Is there a gap in a qutrit chain with the moves 01 ↔ 10, 02 ↔ 11 and 12 ↔ 21?

Each site of an infinite chain has the states |0⟩, |1⟩, |2⟩, and H = Σhᵢ, where hᵢ acts on 2 consecutive sites as P₁ + P₂ + 3P₃ + P₄, with orthogonal projectors on
P₁: 3|01⟩ + |10⟩
P₂: |02⟩ + 2|11⟩
P₃: 2|12⟩ − 3|21⟩
P₄: |00⟩
Bound Δ, the infimum of the positive spectrum over all finite defects and domain walls between zero-energy states.

All bounds are rounded outwards (lower ones down, upper ones up). The percentage width comes from the printed bounds, as does the percentage after “at least”, which is rounded down.

The moves conserve the count N(1) + 2N(2). Up to period 3, the repeating pattern on which no term acts is 2.

Upper bounds. H maps a finite defect in such patterns only to other shapes and positions of it, and any positive level among these is at least Δ (z is the Bloch phase per step, tried at ±1). A search of hundreds of defects for low levels gave these examples:
- …222 1 222… only hops, in steps of 1. On it 13H = 39 − 18z − 18z⁻¹. At z = 1 this is 3/13.
- …222 0 222… reaches more than 1000 shapes. Keeping 3, 10, 40, 200, 1000 of them, always adding the narrowest neighbour (widths up to 3, 10, 40, 200, 1000), and minimizing ⟨H²⟩/⟨H⟩, which ignores zero modes, gives Δ ≤ 0.157, 0.111, 0.109, 0.109, 0.109, the last at z = 1.

On 3 sites, h₁+h₂ splits the strings on which it acts into connected classes:
000: 2
001 010 100: [[19,3,0], [3,10,3], [0,3,11]]/10, eigenvalues 7/10, 13/10, 2
002 011 020 101 110: [[12,4,0,0,0], [4,17,0,3,0], [0,0,2,0,4], [0,3,0,10,3], [0,0,4,3,9]]/10, characteristic polynomial (x − 1)(2500x⁴ − 10000x³ + 12275x² − 4550x + 4), eigenvalues 0.000881, 0.697, 1, 1.30, …
012 021 102 111: [[237,−180,39,0], [−180,296,0,52], [39,0,39,52], [0,52,52,208]]/130, characteristic polynomial 3250x⁴ − 19500x³ + 32805x² − 15820x + 1452, eigenvalues 0.119, 0.604, 1.77, 3.51
022 112 121 202 211: [[13,26,0,0,0], [26,112,−90,0,0], [0,−90,195,0,−90], [0,0,0,13,26], [0,0,−90,26,187]]/65, characteristic polynomial x(4225x⁴ − 33800x³ + 74710x² − 44640x + 4689), eigenvalues 0, 0.133, 0.732, 2.42, 4.71
120 201 210: [[120,0,−180], [0,117,39], [−180,39,283]]/130, characteristic polynomial x(130x² − 520x + 363), eigenvalues 0, 0.901, 3.10
122 212 221: [[12,−18,0], [−18,39,−18], [0,−18,27]]/13, eigenvalues 0, 21/13, 57/13
200: 1

Lower bounds. Let εₘ be the least nonzero level of m consecutive terms with open ends. Terms more than 1 apart commute, so their products are ≥ 0, and ‖h‖ ≤ 3. Squaring the block and adding its translates, as Knabe did, then gives Δ ≥ (mεₘ − 3)/(m − 1), which no length below makes positive. More flexibly, a semidefinite program makes Σᵢⱼhᵢhⱼ/(m − |i − j|) − γΣhᵢ/m + Y⊗1 − 1⊗Y ≥ 0 on the block, where Y acts on the excited states of m − 1 terms, within each class of strings that they connect. Over all translates Y cancels and only distant products are missing, so H² ≥ γH and Δ ≥ γ.
m | largest matrix | εₘ ≥ | in the class of | unknowns in Y | γ | seconds
2 | 5 | 0.000881 | 002 | 4 | fails (≈ −1.6) | 0.03
3 | 12 | 0.000140 | 0220 | 49 | fails (≈ −0.12) | 0.05
4 | 30 | 0.00002 | 02220 | 362 | 0.0235 | 0.2
5 | 76 | 0.000005 | 022220 | 2611 | 0.0691 | 5
6 | 196 | 0.0000009 | 0222220 | – | not run | 0.2

What mattered at m = 4. Each version of that inequality is limited by a worst block state (uncertified), whose products at distance 0, 1, … add up to about the best γ, in units of its energy. With Y = 0 it has 19, 33, 32, 16% of its energy on successive terms, whereas Y forces equal shares.
version | % of its energy in the leading parts of h | products by distance | γ
Y = 0 | P₃: 65, P₂: 35 | 2.307, −2.859, ≈0, ≈0 | none
no products beyond distance 1 | P₃: 55, P₂: 45 | 2.094, −2.580 | none
full | P₂: 51, P₃: 49 | 1.9765, −1.9906, 0.0329, 0.0047 | 0.0235

So 0.0691 ≤ Δ ≤ 0.109, a width of 37% of the upper bound. The level ε₆ ≤ 0.0000010, with ≈0, ≈0, <1, 1, 51, 48% of its energy on successive terms, lies at least 99% below Δ: the ends put it inside the bulk gap.